Three to six α particles with a soft-core force and Coulomb repulsion: energy bounds

N α particles, treated as structureless bosons, move in the three-dimensional continuum at zero total momentum, with H = Σpᵢ²/2m + Σv(rᵢⱼ) and
v(r) = 500 exp(−(r/1.43)²) + 5.76 erf(0.6r)/r − 131 exp(−(r/2.1)²).
Energies are in MeV and lengths in fm, with ħ²/m = 10.45. These are cluster models of ¹²C, ¹⁶O, ²⁰Ne and ²⁴Mg. Bound the ground-state energy E for N = 3 to 6, and decide which clusters are stable.

Bounds are rounded outwards (lower ones down, upper ones up), with pair levels rounded down. Percentages come from the printed numbers.

Pair bounds. E is at least the number of pairs times the lowest level of h = −a∇² + v. Dropping each pair's overall motion gives a = 10.45/(N − 1); the Hall–Post identity Σ(pᵢ − pⱼ)² = NΣpᵢ² − (Σpᵢ)² drops nothing and gives a = 20.9/N. The h's among any n particles add up to n bosons with ħ²/m = 10.45n/N, whose energy Temple's bound can enclose. From above, exp(−Σrᵢⱼ²/2Ns) gives each pair ⟨h⟩ = 3a/4s + 500/(1 + 2s/1.43²)^(3/2) + 5.76 √(2/π)/√(s + 25/18) − 131/(1 + 2s/2.1²)^(3/2). Percentages are gaps to the best upper bound, relative to its size.

N = 3. With a ≈ 6.967, E ≥ 3 × (−0.815) = −2.445, but no trial state of negative energy was found.

N = 4. With a ≈ 3.483, E ≥ 6 × (−2.633) = −15.798 (857%); with a = 5.225, E ≥ 6 × (−1.569) = −9.414 (471%, 0.05 s). Triples with ħ²/m = 7.8375 could give at most (6/3) × 0, but no gain was certified. No s was found that makes ⟨h⟩ negative.

N = 5. With a = 4.18, E ≥ 10 × (−2.16) = −21.6, but no trial state of negative energy was found.

N = 6. With a ≈ 3.483, E ≥ 15 × (−2.64) = −39.6, but no trial state of negative energy was found.

Upper bounds from sums of K Gaussians exp(−Σcᵢⱼrᵢⱼ²), symmetrized as needed:
system | K | E ≤ | gap to the best lower bound | time
N = 4 | 10 | −1.293 | 492% | 2.8 s
N = 4 | 24 | −1.650 | 471% | 11 s
Bases with ⟨H⟩ ≥ 0 are left out. Temple's inequality needs a proved bound β on the next level that lies above these, and none was found for N = 4.

Results. Two particles do not bind. For N = 3, binding is undecided. For N = 4, −9.414 ≤ E ≤ −1.650: stability against 3 + 1 is undecided, as that threshold may be as low as −2.445. For N = 5, binding is undecided. For N = 6, binding is undecided.